Delsarte–Yudin bounds for 66 particles on the sphere S² with the soft-core repulsion 1/(1 + r⁶)

N = 66 classical particles lie on the unit sphere in ℝ³, and r is the chord between two. The energy E sums 1/(1 + r⁶) over all 2145 pairs, and E₀ is its minimum. Particles may coincide.

Bounds are rounded outwards (lower ones down, upper ones up). Gaps and the slack on the trial come from the printed bounds, and shares of the slack are rounded so that they add up.

Write 1/(1 + r⁶) as f(t), with t = x·y = 1 − r²/2. The zonal polynomials of S² are P₁ = t, P₂ = (3t² − 1)/2, P₃ = (5t³ − 3t)/2, P₄ = (35t⁴ − 30t² + 3)/8, P₅ = (63t⁵ − 70t³ + 15t)/8, … By the addition theorem, each structure factor S_k = 1 + (1/33) Σ_pairs P_k(t) is a sum of squares. For h = Σ c_k P_k,
E = 2178 c₀ − 33 h(1) + Σ_pairs (f − h) + 33 Σ_(k≥1) c_k S_k,
so E₀ ≥ 2178 c₀ − 33 h(1) if h ≤ f and c₁, c₂, … ≥ 0. Numerically f = 0.295 + 0.524 P₁ + 0.325 P₂ + 0.0434 P₃ − 0.0980 P₄ − 0.0946 P₅ − 0.0353 P₆ + … The negative P₄ term rules out h = f.

Linear programs find h, and interval arithmetic proves h ≤ f. The dual optimum (uncertified) gives a particle w partners at each contact point t, and its first negative S_k shows the least degree worth trying next.
degree | t (w) with w ≥ 0.01 | f(t) | lower bound | next S_k ≤ −0.002 (k ≤ 30) | seconds
1 | −0.015 (65) | 0.107 | 228 | S₂ = −31 | 0.03
2 | −1 (15.4), 0.251 (47), 1 (2.6) | 0.015, 0.229, 1 | 449.8 | S₃ = −28 | 0.04
3 | −0.885 (14.8), 0.069 (41), 1 (9.2) | 0.018, 0.134, 1 | 495.17 | S₆ = −5.9 | 0.04
6 | −1 (5.3), −0.827 (9), 0.057 (41.3), 1 (9.4) | 0.015, 0.02, 0.13, 1 | 495.58 | S₁₁ = −3.6 | 0.05
11 | −0.988 (6.4), −0.816 (7.8), 0.055 (41.4), 1 (9.4) | 0.016, 0.02, 0.129, 1 | 495.60 | – | 0.06

The best of 300 descents puts the particles on 6 sites, to within r = 0.02: 6 sites holding 11. Pairs of sites lie at t = −1 (×3), 0 (×12). Its S_k start 0, 0, 0, 39, 0, 8.3. Its verified energy gives 495.60 ≤ E₀ ≤ 496.92. Random positions average 631.8, so the correlation energy (the amount that the upper bound saves) is 134.9. Relative to the correlation energy, the gap is 199% at degree 1, 35% at 2, 1.3% at 3, 0.99% at 6 and 0.98% at 11.

A short certificate is exactly
h = 0.24266 + 0.4197 P₁ + 0.2626 P₂ + 0.0726 P₃ + 0.0024 P₆,
with h ≤ f proved on 19 subintervals. It has h(1) = 0.99996 against f(1) = 1, so E₀ ≥ 495.51. Its slack on the trial is 1.41. From unrounded values, S₆ supplies 46.6% of that. The table shares out the rest, assigning the trial's pairs to the nearest local minimum of f − h.
t | P₁, P₂, P₃, P₆ | f | h | pairs | share of slack
−1 | −1, 1, −1, 1 | 0.01538 | 0.01536 | 363 | 0.6%
−0.831 | −0.831, 0.536, −0.188, −0.415 | 0.01996 | 0.01995 | 0 | 0%
0.057 | 0.057, −0.495, −0.085, −0.291 | 0.12973 | 0.12969 | 1452 | 51.8%
1 | 1, 1, 1, 1 | 1.00000 | 0.99996 | 330 | 1.0%

The same h gives E₀ ≥ 0.12133N² − 0.49998N for every N.
N | lower | trial's sites × occupancy | upper
64 | 464.96 | 4×11 + 2×10 | 466.78
65 | 480.12 | 5×11 + 1×10 | 481.80
66 | 495.51 | 6×11 | 496.92
67 | 511.15 | 1×12 + 5×11 | 512.92
68 | 527.03 | 2×12 + 4×11 | 529.02

Must particles come close? If all pairs have r ≥ r₀, h ≤ f is only needed there, and degree 30 gives E ≥ 495.70 for r₀ = 0.02, E ≥ 496.26 for r₀ = 0.05 and E ≥ 501.54 for r₀ = 0.1. The last exceeds the upper bound, so every ground state has a pair with r < 0.1.